The transverse-field Ising model on an 11-site fragment of the square lattice, at Γ = 3

With Pauli matrices on 11 sites, H = C − Γ Σ Xᵢ and C = Σ J ZᵢZⱼ over 12 bonds:
J = −1 on 1–2, 1–4, 2–5, 3–4, 3–6, 4–5, 6–9, 7–8, 7–10, 8–9, 8–11, 10–11
Bound the lowest energy E₀.

Bounds are rounded outwards (lower ones down, upper ones up), and the values g(b) are rounded down before they are summed. Errors come from the printed bounds.

C is least, −12, in 2 configurations, such as all up. So −12 − 11×3 = −45 ≤ E₀ ≤ −33, the energy with every X = 1. Give each site half of its bonds' energy, of size at most ½Σ|J|. Xᵢ anticommutes with that, so E₀ ≥ −9×√(3² + 1²) − 2×√(3² + 1.5²) ≥ −35.169.

No off-diagonal element is positive, so E₀ ≥ min Hψ/ψ over configurations, for any ψ > 0 (Barta). Take ψ = r^(C/2) with r = 0.85. If flipping site i raises C by 2bᵢ, then Hψ/ψ = Σ g(bᵢ) with g(b) = −b/2 − 3×0.85ᵇ, which is at least −3.343 at b = 3, −3.168 at 2, −3.05 at 1, −3 at 0, −3.03 at −1, −3.153 at −2, −3.385 at −3. The worst configuration at each value of C:
C | configurations | down spins of the worst | Hψ/ψ
−12 | 2 | {} | 2g(3) + 9g(2) ≥ −35.198
−10 | 8 | {1…5} | 2g(3) + 7g(2) + 2g(0) ≥ −34.862
−8 | 36 | {2} | 2g(3) + 6g(2) + 2g(0) + g(−2) ≥ −34.847
−6 | 104 | {4} | g(3) + 6g(2) + 3g(0) + g(−3) ≥ −34.736
−4 | 222 | {1,5} | g(3) + 6g(2) + g(−1) + 3g(−2) ≥ −34.84
−2 | 400 | {2,4} | g(3) + 5g(2) + g(0) + 3g(−2) + g(−3) ≥ −35.027
0 | 504 | {1,3,5} | g(3) + 4g(2) + g(0) + 4g(−2) + g(−3) ≥ −35.012
2 | 400 | {2,4,6} | g(3) + 3g(2) + g(0) + 5g(−2) + g(−3) ≥ −34.997
4 | 222 | {1,3,5,9} | 3g(2) + g(1) + 6g(−2) + g(−3) ≥ −34.857
6 | 104 | {1,5,8,10} | 2g(2) + g(0) + g(−1) + 6g(−2) + g(−3) ≥ −34.669
8 | 36 | {2,4,6,8} | g(2) + 2g(0) + 6g(−2) + 2g(−3) ≥ −34.856
10 | 8 | {1,3,5,8,10} | 2g(0) + 7g(−2) + 2g(−3) ≥ −34.841
12 | 2 | {2,4,6,8,10} | 9g(−2) + 2g(−3) ≥ −35.147
So Barta's bound is E₀ ≥ −35.198.

The eigenvector certifies −34.03359 ≤ E₀ ≤ −34.03358. It has mean X ≈ 0.97, and weight ≈ 0.0077 on the 2 minima of C. Optimized Barta and Rayleigh bounds, with sizes counted after symmetry, and errors from that upper end relative to the 1.03358 that it gains below −33:
  log ψ ∝ C (1 parameter): −35.176 (111%) and −34.020 (1.3%)
  a weight per bond (4 parameters): −35.146 (108%) and −34.020 (1.3%)
  + ZᵢZⱼ at distance 2 (9 parameters, 0.1 s): −34.169 (13%) and −34.03330 (0.027%)
  + all ZᵢZⱼ (21 parameters, 0.1 s): −34.077 (4.2%) and −34.03354 (<0.01%)
  + any function of each bᵢ (22 parameters, 0.1 s): −34.055 (2.1%) and −34.03356 (<0.01%)
Minimizing ⟨H⟩ subject only to ⟨O†O⟩ ≥ 0 needs no enumeration. It gives −34.055 (2.1%; 68 moments) with O spanned by 1 and single Paulis, −34.055 (2.1%; 111 moments) with bond ZZ too and −34.03370 (0.012%; 500 moments, 0.3 s) with all bond strings.

The two simple lower bounds at other fields, each retuned:
Γ | anticommutation ≥ | r | Barta ≥ | E₀ ≤
0.25 | −12.32 | 0.383 | −12.36 | −12.16
1 | −16.34 | 0.652 | −16.39 | −14.77
10 | −110.68 | 0.9513 | −110.69 | −110.30